Spin conditions in density-matrix bounds: HCO⁻ with C–O at 1.8 Å, (6e, 6o)

The model geometry is Cs, with these bond lengths in Å: C–O 1.22; C–H 1.32. Angle: H–C–O 109°. From there C–O is set to 1.8 Å, the pieces moving rigidly. H is the Coulomb Hamiltonian of 6 electrons in the 6 natural orbitals of a CASSCF/cc-pVDZ solution, averaged equally over ³A′ and ¹A′, with 5 inner orbitals (5 a′) kept full. This finite model is defined by its integrals in double precision, and its lower bounds say nothing about the continuum.

Orbitals (Cs labels; main atomic weights):
1 (a′): σ(C–H); H 1s 53%, C 2p 44%
2 (a′): σ(C–O); O 2p 66%, C 2p 32%
3 (a″): π(C–O); O 2p 63%, C 2p 36%
4 (a″): π*(C–O); C 2p 62%, O 2p 36%
5 (a′): σ*(C–O); C 2p 56%, O 2p 27%
6 (a′): σ*(C–H); C 2p 49%, H 1s 42%

The determinant Φ with occupations |221100⟩ and unpaired spins up lies at −113.0552 hartree. E is H's lowest triplet eigenvalue, in millihartree (mEh) from there, and −E will be called the correlation energy. How much does each way of imposing the spin tighten the lower bound, and can the bounds order the triplet and the singlet of this H?

Energy bounds are rounded outwards (lower ones down, upper ones up). The gaps and percentages that follow come from the printed numbers.

⟨H⟩ is linear in the one- and two-electron density matrices (the moments), so its minimum under conditions that every state obeys is a lower bound, here certified in interval arithmetic. The minimizing moments are called the optimum. With annihilators a, occupations n = a†a and their total N, ⟨B†B⟩ ≥ 0 for any linear combination B of monomials aa (D), a†a† (Q) or a†a (G). For aaa (T1) or a†aa (T2), the three-electron terms cancel in ⟨B†B + BB†⟩ ≥ 0. T2′ is ⟨B†B + CC†⟩ ≥ 0, where C is of type a†aa and B adds single annihilators to it.

Full CI (93 ³A′ functions) gives a state Ψ with the leading weights |221100⟩ 0.930, |201120⟩ 0.030, |021102⟩ 0.015, |212010⟩ 0.0096, |210210⟩ 0.0030, |021111⟩ 0.0027 and occupations 1.957, 1.919, 1.007, 0.993, 0.084, 0.040. Ψ proves E ≤ −65.776 and is numerically exact, so a lower bound's gap to that is its own slack. The lowest singlet (¹A′, led by |222000⟩ 0.802, |220200⟩ 0.110) is at most −121.291, the lowest quintet (⁵A′, led by |211110⟩ 0.962, |011112⟩ 0.015) is at most 187.2 and the lowest septet (⁷A′, led by |111111⟩ 1.00) is at most 569.4.

With only ⟨X(N − 6)⟩ = 0, for X = 1 or a†a, every spin is admitted, so the singlet caps the bound at −121.291. ⟨X(S_z − 1)⟩ = 0 admits every S ≥ 1. ⟨S²⟩ = 2 on spin-averaged moments admits mixtures, such as 2/3 singlet and 1/3 quintet (2/3×0 + 1/3×6 = 2). Those trial states give 2/3×(−121.291) + 1/3×187.2 ≈ −18.5, which is above E, so this mixture does no harm. One can also fix ⟨S²⟩ together with any S_z of the triplet. In the top component, S_z = 1, which is Ψ's and has 4 ↑ and 2 ↓ electrons, ⟨S₋S₊⟩ = 2 − 1×2 = 0, so ⟨XS₊⟩ = 0 as well.

Lower bounds on E, with gaps over the correlation energy:
imposed | moments | DQG | DQG+T1 | DQG+T1+T2′ | seconds | ⟨S²⟩ at DQG
no spin | 204 | −134.8 (105%) | −128.0 (95%) | −123.5 (88%) | 0.05/0.09/0.5 | 0.02
S², averaged | 204 | −84.78 (29%) | −69.44 (5.6%) | −66.808 (1.6%) | 0.05/0.1/0.7 | 2.00
S_z = 1 alone | 500 | −68.16 (3.6%) | −66.131 (0.54%) | −65.811 (0.053%) | 0.4/0.6/3.3 | 2.00
S², S_z = 0 | 500 | −84.66 (29%) | −69.16 (5.1%) | −66.745 (1.5%) | 0.3/0.5/3.1 | 2.00
S², S_z = 1, S₊ | 500 | −68.09 (3.5%) | −66.126 (0.53%) | −65.807 (0.047%) | 0.3/0.6/3.3 | 2.00

The top component closes 88% of the averaged DQG gap. In a true triplet, the projection theorem gives that component's n↑, n↓ = n/2 ± 1/2 ⟨s·S⟩ for an orbital with occupation n and spin s. At the DQG optima (uncertified):
orbital | n↑, n↓ in Ψ | top component | averaged n | averaged ⟨s·S⟩ | implied n↑, n↓
1 | 0.980, 0.977 | 0.978, 0.972 | 1.933 | 0.044 | 0.989, 0.945
2 | 0.966, 0.953 | 0.964, 0.947 | 1.861 | 0.069 | 0.965, 0.896
3 | 0.996, 0.011 | 0.995, 0.019 | 1.151 | 0.895 | 1.023, 0.128
4 | 0.988, 0.004 | 0.983, 0.006 | 0.860 | 0.904 | 0.882, −0.022
5 | 0.049, 0.034 | 0.055, 0.036 | 0.138 | 0.059 | 0.099, 0.040
6 | 0.021, 0.019 | 0.024, 0.020 | 0.058 | 0.030 | 0.044, 0.014
No triplet has n₃↑ = 1.023 or n₄↓ = −0.022.

Even in the top component, the DQG optimum violates T1, for example on orbitals 1 [σ(C–H)], 2 [σ(C–O)], 5 [σ*(C–O)] and 6 [σ*(C–H)]. Take B₁ = a₆↑a₂↓a₁↑ and B₂ = a₆↑a₅↑a₁↓ (braces are anticommutators).
rounded mean of | Ψ | DQG
{B₁†, B₁} = n₁↑n₂↓n₆↑ + (1−n₁↑)(1−n₂↓)(1−n₆↑) = 1 − n₁↑ − n₂↓ − n₆↑ + n₁↑n₂↓ + n₁↑n₆↑ + n₂↓n₆↑ | 0.0023 | 0.0020
{B₂†, B₂} = n₁↓n₅↑n₆↑ + (1−n₁↓)(1−n₅↑)(1−n₆↑) | 0.0008 | −0.0001
{B₁†, B₂} = [n₆↑ + (1−n₆↑)]a†₁↑a†₂↓a₅↑a₁↓ = a†₁↑a†₂↓a₅↑a₁↓ | 0.0005 | 0.0048
The last column's −0.0001 for B₂ is already impossible, and the cross term makes it worse. For B = B₁ − B₂, ⟨B†B + BB†⟩ = 0.0020 − 0.0001 − 2×0.0048 = −0.0077, against 0.0021 in Ψ. Alone, this 2×2 block gives E ≥ −68.04, closing 2.2% of the gap.

There too, the DQG optimum violates T2, for example on orbitals 1 [σ(C–H)], 2 [σ(C–O)] and 5 [σ*(C–O)]. Take B₁ = n₁↑a₂↓, B₂ = n₁↓a₂↓ and B₃ = a†₁↑a₅↑a₁↓.
rounded mean of | Ψ | DQG
{B₁†, B₁} = n₁↑n₂↓ + n₁↑(1−n₂↓) = n₁↑ | 0.9797 | 0.9782
{B₂†, B₂} = n₁↓n₂↓ + n₁↓(1−n₂↓) | 0.9772 | 0.9718
{B₃†, B₃} = (1−n₁↑)n₁↓n₅↑ + n₁↑(1−n₁↓)(1−n₅↑) | 0.0033 | 0.0022
{B₁†, B₂} = n₁↑n₁↓n₂↓ + n₁↑n₁↓(1−n₂↓) = n₁↑n₁↓ | 0.9758 | 0.9707
{B₁†, B₃} = −a†₁↑a†₂↓a₁↑a†₁↑a₅↑a₁↓ = −a†₁↑a†₂↓a₅↑a₁↓ | −0.0005 | −0.0048
{B₂†, B₃} = −a†₁↑a₅↑a₁↓a†₁↓a†₂↓a₁↓ = a†₁↑a†₂↓a₅↑a₁↓ | 0.0005 | 0.0048
For B = B₁ − B₂ + B₃, the last column gives ⟨B†B + BB†⟩ = 0.9782 + 0.9718 + 0.0022 − 2×0.9707 − 2×0.0048 − 2×0.0048 = −0.0084, against 0.0066 in Ψ. Alone, this 3×3 block gives E ≥ −68.06, closing 1.3% of the gap.

With averaged moments, the DQG optimum violates T1, for example on orbitals 2 [σ(C–O)], 3 [π(C–O)] and 5 [σ*(C–O)]. For B = a₅↑a₃↓a₂↑, {B†, B} = n₂↑n₃↓n₅↑ + (1−n₂↑)(1−n₃↓)(1−n₅↑) = 1 − n₂↑ − n₃↓ − n₅↑ + n₂↑n₃↓ + n₂↑n₅↑ + n₃↓n₅↑ has the mean 0.006 in the averaged Ψ, but −0.011 in that optimum.

The singlet is bounded with averaged moments and ⟨S²⟩ = 0. With the top component's bounds and the two trial energies, that encloses its height above the triplet.
conditions | singlet ≥ | at least | at most
DQG | −134.23 | −134.23 − (−65.776) = −68.454 | −121.291 − (−68.09) = −53.201
DQG+T1 | −127.84 | −127.84 − (−65.776) = −62.064 | −121.291 − (−66.126) = −55.165
DQG+T1+T2′ | −123.41 | −123.41 − (−65.776) = −57.634 | −121.291 − (−65.807) = −55.484
DQG proves that the singlet is the lower of the two in these orbitals, and the last rung pins the splitting to a width of 2.150, or 3.9% of the trial energies' difference.